The saturation field of the spin-(½, ½, 5/2) Heisenberg comb with two-spin teeth

Each cell n ∈ ℤ has spins aₙ, bₙ and cₙ of lengths ½, ½ and 5/2 (ħ = 1), and

H = H₀ − h Sᶻ_total, with H₀ = Σₙ [aₙ·aₙ₊₁ + 2 (aₙ·bₙ + bₙ·cₙ)].

Bracket h_sat, the least h at which the polarized state is a ground state.

Upper bounds are rounded up.

The polarized state has ⟨H₀⟩ = 1/4 + 2 × 1/4 + 2 × 5/4 = 3.25 per cell. A magnon (one spin lowered by a step) of momentum k costs an eigenvalue of h + T, where the Hermitian matrix T has

T_aa = −2 + cos k, T_bb = −6, T_cc = −1, T_ab = 1, T_ac = 0, T_bc = √5.

With u = cos k, det(h + T) = h³ + uh² − 9h² − 7uh + 14h + u − 1. This is h(h − 7)(h − 1) at k = 0 and h³ − 10h² + 21h − 2 at k = π. Over all k, the largest root in h occurs at k = π. Below it a magnon lowers the energy, so h_sat ≥ h₁ ≈ 7.069518.

For each spin let ν = s − Sᶻ and β = S⁺/√(2s). Then, summing the quadratic form over sites, H = const + β†(h + T)β + V, with

V = Σₙ [ν(aₙ)ν(aₙ₊₁) + 2 [ν(aₙ)ν(bₙ) + ν(bₙ)ν(cₙ)] + (h − 1) ν(cₙ)(ν(cₙ) − 1)/5].

Every part is nonnegative at h₁, so h_sat = h₁ exactly.

For comparison, H is the sum of the translates of

K = a₁·a₂ + 2 (a₁·b₁ + b₁·c₁) − h[(1/2) (aᶻ₁ + aᶻ₂) + bᶻ₁ + cᶻ₁],

whose polarized state lies below all its states with 1, 2, 3 and 4 magnons beyond h ≈ 7.2812, 5.197, 3.240 and 2.275 respectively (no larger number needs more than the highest of these), so h_sat ≤ 7.282. Adding to K the best terms that cancel between translates gives 7.06952.

With coupling g on aₙ·bₙ + bₙ·cₙ, the cluster a₁…c₂ confirms each h₁ as h_sat to 0.00001:

g | h₁ | reached at
−2 | 1.2027 | k = π
0.5 | 2.3405 | k = π
1 | 3.6229 | k = π
3 | 10.5604 | k = π
4 | 14.0566 | k = π
6 | 21.0533 | k = π